Bounds on the spin states of a linear bridge between formally e_g¹ and e_g² ions

The cluster has five orbitals and five electrons, with model parameters in eV:
- ion A: orbitals z² and x²−y² at ε = −0.6, with x²−y² raised by 0.3; U = 5, J = 0.8
- ligand L: orbital z at ε = −4; U = 4
- ion B: orbitals z² and x²−y² at ε = −5.4, with x²−y² raised by 0.3; U = 5, J = 0.8
Each atom has Σ εᵢnᵢ + U Σ nᵢ↑nᵢ↓, plus Kanamori's (U − 5J/2)nᵢnⱼ − 2J Sᵢ·Sⱼ + J(c†ᵢ↑c†ᵢ↓cⱼ↓cⱼ↑ + h.c.) for each pair of its orbitals. The hopping −t Σσ (c†ᵢσ cⱼσ + h.c.) has t = 0.8 for A(z²)–L(z) and B(z²)–L(z).

E(S) is this finite model's lowest energy with total spin S, measured from −12.5 eV, the rounded minimum without hopping. Which spin is lowest, and how much of the Hilbert space does a proof need?

Bounds are rounded outwards (lower ones down, upper ones up, after a tiny safety margin that can shift even round values). Unless stated otherwise, differences and percentages come from the printed numbers.

Write n(s) for an atom with n electrons and spin s. The atomic multiplets used below are
- A: 0(0) at 0; 1(1/2) at −0.6 and −0.3; 2(1) at 1.7; 2(0) at 3.246, 3.3 and 4.954; 3(1/2) at 9.5
- L: 0(0) at 0; 1(1/2) at −4; 2(0) at −4
- B: 1(1/2) at −5.1; 2(1) at −7.9; 2(0) at −6.3; 3(1/2) at −4.9

Sort the states of spin S into classes by the multiplet on each atom. If a state's parts have lengths xₖ, then ⟨H⟩ ≥ Σ fₖxₖ² − 2Σ τₖₗxₖxₗ, where fₖ is class k's atomic energy and τₖₗ, for l < k, is the norm of the hopping between two classes. So this comparison matrix's lowest eigenvalue bounds E(S) from below. H also conserves the parity of the electron count in each of {A(z²), L(z), B(z²)}, A(x²−y²) and B(x²−y²), so each parity sector can have its own matrix, and E(S) is at least the least of their bounds. Numerically a lowest state lies in (even, even, odd) for S = 1/2 and (odd, odd, odd) for S = 3/2. There the matrix has 16 classes for S = 1/2 and nine classes for S = 3/2, of which the table lists the main ones.

class | A L B | f | τ to earlier rows, S = 1/2 | τ to earlier rows, S = 3/2 | x² at the bound, S = 1/2 | true weight
1 | 1(1/2) 2(0) 2(1) | 0 | – | no such state | 0.860 | 0.896
2 | 1(1/2) 2(0) 2(1) | 0.3 | no such state | – | – | –
3 | 1(1/2) 2(0) 2(0) | 1.6 | – | no such state | 0.015 | 0.0001
4 | 2(1) 1(1/2) 2(1) | 2.3 | no such state | 0.980 to 2 | – | –
5 | 1(1/2) 1(1/2) 3(1/2) | 3 | 0.800 to 1, 0.800 to 3 | no such state | 0.084 | 0.066
6 | 1(1/2) 1(1/2) 3(1/2) | 3.3 | no such state | 0.800 to 2 | – | –
7 | 0(0) 2(0) 3(1/2) | 3.6 | 1.13 to 5 | no such state | 0.007 | 0.004
8 | 2(0) 1(1/2) 2(1) | 3.846 | 0.658 to 1 | no such state | 0.025 | 0.026
9 | 2(0) 1(1/2) 2(1) | 3.9 | no such state | 0.566 to 2 | – | –
10 | 2(1) 2(0) 1(1/2) | 5.1 | no such state | 0.980 to 4 | – | –
11 | 2(0) 1(1/2) 2(1) | 5.554 | 0.456 to 1 | no such state | 0.006 | 0.006
12 | 2(1) 0(0) 3(1/2) | 9.3 | no such state | 0.980 to 4, 0.800 to 6 | – | –
13 | 2(0) 0(0) 3(1/2) | 10.846 | 0.930 to 5, 0.980 to 8 | no such state | 0.001 | 0.001
14 | 3(1/2) 0(0) 2(1) | 14.1 | no such state | 0.980 to 4, 0.566 to 9 | – | –
the rest | … | … | … | … | 0.002 | 0.001

With their entries unrounded, the whole matrices' lowest eigenvalues are at least −0.4001 and −0.3837. Next, keep all states below a cut in f. Alone they give an upper bound. Keeping their coupling to the rest, whose own block is replaced by floors from its comparison matrix, gives a lower bound. For S = 1/2 the cuts keep 2, 8, 32, 46 and 67 of 75 states. The last row is a verified diagonalization, and the others took 0.2 s in all.

method | E(1/2) | E(3/2)
classes by charge alone | ≥ −0.8832 | ≥ −0.6973
classes by multiplet | ≥ −0.4125 | ≥ −0.3837
classes by multiplet and parity | ≥ −0.4125 | ≥ −0.3837
cut at 1 eV | [−0.413, 0.001] | [−0.384, 0.001]
cut at 3 eV | [−0.413, −0.099] | [−0.384, −0.099]
cut at 6 eV | [−0.3649, −0.3451] | [−0.3593, −0.3309]
cut at 10 eV | [−0.3648, −0.3489] | [−0.3593, −0.3466]
cut at 16 eV | [−0.3648, −0.3647] | [−0.3593, −0.3592]
all states | [−0.36475, −0.36474] | [−0.35922, −0.35921]

For S = 1/2 the multiplet bound in the sector shown misses the last row's upper end by 0.03536 eV, or 9.7% of |E(1/2)|, which measures the gain from hopping. Making the true state's couplings between classes all negative accounts for 3% of the unrounded slack; that part is interference around loops of classes. The ground state is a doublet, as the same diagonalization puts the spins not shown at or above 2.299 eV, and the quartet is 5.52 to 5.54 meV higher. Given its upper bound, the rows down to the cut at 6 eV already exclude the other spin shown.

With every hopping scaled, the bound by multiplet and parity and a numerical eigenvector give these brackets.

factor | E(1/2) | E(3/2) | width/|E(1/2)|
0.25 | [−0.02287, −0.02270] | [−0.02256, −0.02254] | 0.75%
0.5 | [−0.0934, −0.0909] | [−0.08856, −0.08848] | 2.8%
1.5 | [−1.177, −0.967] | [−1.079, −1.005] | 22%
2 | [−2.107, −1.685] | [−1.901, −1.759] | 25%